Cutting planes from counting electrons and coupling spins: 10 electrons in 7 orbitals of SF⁺ at 3.85 Å

SF⁺, with its nuclei 3.85 Å apart along z. We keep 10 electrons in 7 atom-centred combinations of RHF/cc-pVDZ orbitals, and freeze the other 14. They are 1 = s(F), 2 = p(S→F), 3 = p(F→S), 4 = px(F), 5 = py(F), 6 = px(S), 7 = py(S).

H = Σ h_pq E_pq + ½ Σ (pq|rs)(E_pq E_rs − δ_qr E_ps), where E_pq = a_p†a_q + b_p†b_q, and a and b annihilate up and down electrons. Our bounds are for this finite model, defined by these rounded integrals, with h_pq = h_qp, (pq|rs) = (qp|rs) = (rs|pq) and all others zero. All energies are in millihartree.
h11 = −7030, h22 = −2699, h33 = −6123, h44 = −6249, h55 = −6249, h66 = −2655, h77 = −2626, h12 = −8, h13 = −46, h23 = 46, h46 = 3, h57 = 9
(11|11) = 922, (11|22) = 145, (11|33) = 876, (11|44) = 901, (11|55) = 901, (11|66) = 135, (11|77) = 135, (22|22) = 480, (22|33) = 147, (22|44) = 144, (22|55) = 144, (22|66) = 435, (22|77) = 425, (33|33) = 898, (33|44) = 831, (33|55) = 831, (33|66) = 137, (33|77) = 137, (44|44) = 950, (44|55) = 855, (44|66) = 135, (44|77) = 134, (55|55) = 950, (55|66) = 135, (55|77) = 134, (66|66) = 500, (66|77) = 434, (77|77) = 477
(13|13) = 176, (14|14) = 183, (15|15) = 183, (26|26) = 27, (27|27) = 27, (34|34) = 46, (35|35) = 46, (45|45) = 47, (67|67) = 27
(11|12) = 1, (11|13) = −2, (11|23) = −9, (11|46) = −1, (11|57) = −2, (22|12) = −2, (22|13) = 13, (22|23) = −1, (33|12) = 1, (33|13) = 2, (33|23) = −9, (33|46) = −1, (33|57) = −2, (44|12) = 1, (44|23) = −8, (44|46) = −1, (44|57) = −2, (55|12) = 1, (55|23) = −8, (55|46) = −1, (55|57) = −2, (66|12) = −2, (66|13) = 10, (66|23) = −1, (77|12) = −1, (77|13) = 10, (77|23) = −1
(12|13) = −3, (13|23) = 1, (14|26) = 1, (14|34) = 1, (15|27) = 1, (15|35) = 1, (24|34) = −1, (25|35) = −1

How far can a lower bound on the energy E of the lowest singlet be raised by linear inequalities that can be derived by hand, with no new matrix conditions? The variational 2-RDM (two-electron reduced density matrix) lower bound, or bootstrap, is a semidefinite program. Its unknowns are the one- and two-body moments (expectation values), and it minimizes ⟨H⟩ under conditions that the true state meets. The moments that it finds, the minimizer, need not be those of any state. They can be taken real, and averaged over spin rotations and the changes of orbitals' signs that leave H unchanged. We start with the sum rules ⟨N⟩ = 10, ⟨E_pq N⟩ = 10⟨E_pq⟩ and ⟨S²⟩ = 0, and with ⟨O†O⟩ ≥ 0 for every O that removes two electrons (the P condition), adds two (Q) or moves one (G). At each step we try several further conditions, and keep the cheapest that gains at least two thirds as much as the best.

For orbital 1, say, α1 = a1†a1, β1 = b1†b1, α1′ = 1 − α1, n1 = E11, m1 = 2 − n1, q1 = n1 − 1, S1 is its spin, and z1 and s1 project on zero and single occupation. A configuration lists the number of electrons in each orbital. The upper bound comes from a trial state, here the lowest singlet eigenvector, at −31538.731. Its main configurations, with their weights rounded down, are 2221210 50.6%, 2021212 49.0%, 2022121 0.12%, 2222101 0.10%, 2111212 0.02%. Numbers are computed in floating point unless they are called proved. Proved bounds are rounded outwards. Unproved energies and gains can be off by 1 in their last digit, as we round them so that they add up. Working uses the printed numbers, an expectation value given without working uses the unrounded moments, and a 0 may be a small number rounded.

Step 1. P, Q and G give −31568.427, which leaves a gap of 29.696. We show a few of the moments, rounded, in units of 10⁻³. We mostly pick ones that differ a lot from the trial state's, or that a test below depends on.
moment | meaning | trial state | minimizer
m5 | holes in py(F) | 3 | 561
m3q4 | holes in p(F→S) times excess electrons in px(F) | 0 | 51
q4m5 | excess electrons in px(F) times holes in py(F) | 2 | 422
q6q7 | excess electrons in px(S) times excess electrons in py(S) | 0 | −138
S5·S6 | spin correlation of py(F) and px(S) | 0 | −354
E75 | an electron from py(F) to py(S) | 13 | 21
E76² | a pair from px(S) to py(S) | 0 | −321
Against the trial state, the minimizer changes the terms of H that move no electrons by −32.12. Among the others, it saves most on moving a pair from px(S) to py(S) (−8.66).

To find the numbered tests, we scan thousands of simple inequalities at the minimizer, and pick a few that it breaks, favouring short ones with a large estimated gain.

(1) An orbital that is empty or doubly occupied acts as a spin ½ (Anderson's pseudospin), which adding a pair flips. W = ¼[(n6 − 1)(n7 − 1) − (E67² + E76²)] is a product of the pseudospins of px(S) and py(S). It is ¼ or −¾ if neither is singly occupied, and otherwise 0. So W ≤ ¼(1 − s6).
⟨¼(1 − s6) − W⟩ = ⟨¼ − ¼ s6 − ¼ q6q7 + ½ E76²⟩ = 250 − ¼(806) − ¼(−138) + ½(−321) = −77.5, which is impossible. The trial state gives 0.6.

(2) X = α4 + β4 − β3′ − α5′ − β5′ takes integer values, so X(X − 1) ≥ 0.
⟨½X(X − 1)⟩ = ⟨β3′ + α5′ + β5′ − β3′α4 − β3′β4 + β3′α5′ + β3′β5′ + α4β4 − α4α5′ − β4α5′ − α4β5′ − β4β5′ + α5′β5′⟩ = 35 + 280 + 280 − 32 − 29 + 0 + 0 + 377 − 234 − 257 − 257 − 234 + 0 = −71, which is impossible. The trial state gives 0.1.

(3) X = m3 + m5 − q4, or 5 less the electrons in p(F→S), px(F) and py(F), takes integer values, so X² ≥ X.
⟨X⟩ = ⟨m3 + m5 − q4⟩ = 70 + 561 − 377 = 254
⟨X²⟩ = ⟨1 + m3 + m5 + 2 z3 − s4 + 2 z5 − 2 m3q4 + 2 m3m5 − 2 q4m5⟩ = 1000 + 70 + 561 + 2(0) − 623 + 2(0) − 2(51) + 2(1) − 2(422) = 64
⟨½X(X − 1)⟩ = ½(64) − ½(254) = −95, which is impossible. The trial state gives 0.1.

A triangle inequality says that the probabilities of an occupation pattern on three spin orbitals and of its opposite have a nonnegative sum.
A condition's cost is its number of Lagrange multipliers: one for an equation or inequality, and r(r + 1)/2 for each spin block with r rows, which makes 3724 for P, Q and G. Its gain is the rise in the bound when we add it and solve again.
condition | cost | gain
(1) alone | 1 | 0.221
(2) alone | 1 | 0.070
(3) alone | 1 | 29.373
(3) for every choice of orbitals | 35 | 29.381
(1) for every choice of orbitals | 42 | 0.231
(2) for every choice of orbitals | 105 | 0.070
all triangle inequalities | 728 | 0.047
We keep (3) alone, and the gap falls to 0.323.

Step 2. The unit is now 10⁻⁴.
moment | meaning | trial state | minimizer
q4 | excess electrons in px(F) | 24 | 2985
s4 | px(F) singly occupied | 9974 | 7014
S3·S7 | spin correlation of p(F→S) and py(S) | 0 | −17
S5·S7 | spin correlation of py(F) and py(S) | −19 | −816
E76² | a pair from px(S) to py(S) | −1 | −1112

(4) The spin of py(S) can't pair fully with p(F→S) and py(F) at once. They have spin j ≤ 1, and its product with a spin ½ is at least −(j + 1)/2. So S7·(S3 + S5) ≥ −s7.
⟨s7 + S3·S7 + S5·S7⟩ = 555 + (−17) + (−816) = −278, which is impossible. The trial state gives 6.4.

(5) The spin of py(F) can couple to py(S) only while that holds one electron, and S5·S7 is −¾ in a singlet and ¼ in a triplet. So S5·S7 ≥ −¾ s7.
⟨¾ s7 + S5·S7⟩ = ¾(555) + (−816) ≈ −400, which is impossible. The trial state gives 0.1.

(6) W = S5·S7 − S2·S7 vanishes unless py(S) has an unpaired electron. If only orbital 5 has one too, W ≥ −¾, and if only 2 has, W ≥ −¼. If both have, W is 0 in the quartet and ±½√3 in the doublets. So, rounding down, W ≥ −⅞ s7.
⟨⅞ s7 + S5·S7 − S2·S7⟩ = ⅞(555) + (−816) − 362 ≈ −692, which is impossible. The trial state gives 3.2.

condition | cost | gain
(4) alone | 1 | 0.004
(5) alone | 1 | 0.008
(6) alone | 1 | 0.014
(1) alone | 1 | 0.001
(5) for every choice of orbitals | 42 | 0.008
(1) for every choice of orbitals | 42 | 0.004
(4) for every choice of orbitals | 105 | 0.005
(6) for every choice of orbitals | 210 | 0.014
We keep (6) alone, and the gap falls to 0.309.

Step 3.
moment | meaning | trial state | minimizer
q4 | excess electrons in px(F) | 24 | 2235
s4 | px(F) singly occupied | 9974 | 7765
m5q6 | holes in py(F) times excess electrons in px(S) | 2 | −571
q6q7 | excess electrons in px(S) times excess electrons in py(S) | −1 | −553
E76² | a pair from px(S) to py(S) | −1 | −366

(7) X = m5 + q6 takes integer values, so X² ≥ X.
⟨X⟩ = ⟨m5 + q6⟩ = 2213 + 119 = 2332
⟨X²⟩ = ⟨1 + m5 + 2 z5 − s6 + 2 m5q6⟩ = 10000 + 2213 + 2(0) − 9503 + 2(−571) = 1568
⟨½X(X − 1)⟩ = ½(1568) − ½(2332) = −382, which is impossible. The trial state gives 14.2.

(8) X = β2 + α6 + β6 + α7 + β7 − 2 takes integer values, so X(X − 1) ≥ 0.
⟨½X(X − 1)⟩ = ⟨3 − 2 β2 − 2 α6 − 2 β6 − 2 α7 − 2 β7 + β2α6 + β2β6 + β2α7 + β2β7 + α6β6 + α6α7 + β6α7 + α6β7 + β6β7 + α7β7⟩ = 30000 − 2(5052) − 2(5060) − 2(5060) − 2(4901) − 2(4901) + 2867 + 2262 + 218 + 383 + 308 + 2375 + 2309 + 2309 + 2375 + 4444 = −98, which is impossible. The trial state gives 2.3.

condition | cost | gain
(7) alone | 1 | 0.008
(8) alone | 1 | 0.056
(5) alone | 1 | 0.000
(7) for every choice of orbitals | 42 | 0.008
(5) for every choice of orbitals | 42 | 0.000
(8) for every choice of orbitals | 105 | 0.057
The last addition has cut the gain of (5) from 0.008 to 0.000. We keep (8) alone, and the gap falls to 0.253.

Step 4.
moment | meaning | trial state | minimizer
s2 | p(S→F) singly occupied | 4 | 4082
S2·S6 | spin correlation of p(S→F) and px(S) | 1 | −1813
S4·S7 | spin correlation of px(F) and py(S) | 0 | −287
S5·S7 | spin correlation of py(F) and py(S) | −19 | −384
E76² | a pair from px(S) to py(S) | −1 | −2241
Against the trial state, the minimizer changes the terms of H that move no electrons by −4.666. Among the others, it saves most on moving a pair from px(S) to py(S) (−6.049).

(9) The spin of py(S) can't pair fully with px(F) and py(F) at once. They have spin j ≤ 1. So S7·(S4 + S5) ≥ −s7.
⟨s7 + S4·S7 + S5·S7⟩ = 322 + (−287) + (−384) = −349, which is impossible. The trial state gives 6.1.

(10) W = 3 S5·S7 + S4·S7 vanishes unless py(S) has an unpaired electron. If only orbital 5 has one too, W ≥ −9/4, and if only 4 has, W ≥ −¾. If both have, W is 1 in the quartet and −1 ± ½√7 in the doublets. So, rounding down, W ≥ −(19/8) s7.
⟨(19/8) s7 + 3 S5·S7 + S4·S7⟩ = (19/8)(322) + 3(−384) + (−287) ≈ −674, which is impossible. The trial state gives 3.

(11) W = ¼[(n2 − 1)(n7 − 1) − (E27² + E72²)] is a product of the pseudospins of p(S→F) and py(S). It is ¼ or −¾ if neither is singly occupied, and otherwise 0. So W ≤ ¼(1 − s2).
⟨¼(1 − s2) − W⟩ = ⟨¼ − ¼ s2 − ¼ q2q7 + ½ E72²⟩ = 2500 − ¼(4082) − ¼(−7405) + ½(−7445) ≈ −392, which is impossible. The trial state gives 7.

condition | cost | gain
(9) alone | 1 | 0.001
(10) alone | 1 | 0.002
(11) alone | 1 | 0.039
(7) alone | 1 | 0.007
(11) for every choice of orbitals | 42 | 0.040
(7) for every choice of orbitals | 42 | 0.007
(9) for every choice of orbitals | 105 | 0.001
(10) for every choice of orbitals | 210 | 0.003
We keep (11) alone, and the gap falls to 0.214.

Step 5. The unit is now 10⁻⁵.
moment | meaning | trial state | minimizer
q4 | excess electrons in px(F) | 242 | 27743
s4 | px(F) singly occupied | 99738 | 72248
S2·S7 | spin correlation of p(S→F) and py(S) | 0 | 3531
S5·S7 | spin correlation of py(F) and py(S) | −189 | −7442
E76² | a pair from px(S) to py(S) | −9 | −3657

(12) W = 3 S5·S7 − 5 S2·S7 vanishes unless py(S) has an unpaired electron. If only orbital 5 has one too, W ≥ −9/4, and if only 2 has, W ≥ −5/4. If both have, W is −½ in the quartet and −3 or 4 in the doublets. So W ≥ −3 s7.
⟨3 s7 + 3 S5·S7 − 5 S2·S7⟩ = 3(12541) + 3(−7442) − 5(3531) = −2358, which is impossible. The trial state gives 191.

condition | cost | gain
(12) alone | 1 | 0.001
(7) alone | 1 | 0.004
(7) for every choice of orbitals | 42 | 0.004
(12) for every choice of orbitals | 210 | 0.001
We keep (7) alone, and the gap falls to 0.210.

Erdahl's T1 condition is ⟨O†O + OO†⟩ ≥ 0 for any sum O of products of three annihilators. The three-body terms cancel. T2 is like T1, but for products of a creator followed by two annihilators. T2′ extends T2 by letting each of its two squares add its own single annihilators, on any of the same orbitals, to O.
These five additions cost 5, and close 99% of the gap. Leaving out each addition in turn would lose 29.144, 0.013, 0.091, 0.036 and 0.004. For comparison, P, Q and G would leave 29.168 with all of T1 at a cost of 6958, or 29.112 with all of T2′ at a cost of 74781. On top of all of T2′, our inequalities would still gain 29.012, so it doesn't imply them all.

For the conditions that we kept, the Lagrange multipliers write H as a constant plus terms with nonnegative expectation values (a sum-of-squares certificate, too long to print). Rounding them and the trial state, checking in exact arithmetic and rounding the result outwards proves −31538.941 ≤ E ≤ −31538.730.
Evaluating the certificate in the trial state shows where the remaining gap is, rounded so as to add up: 0.003 in P, 0.078 in Q, 0.092 in G, 0.032 in (3), 0.004 in (8) and 0.001 in (11). The other conditions have under 0.001 each.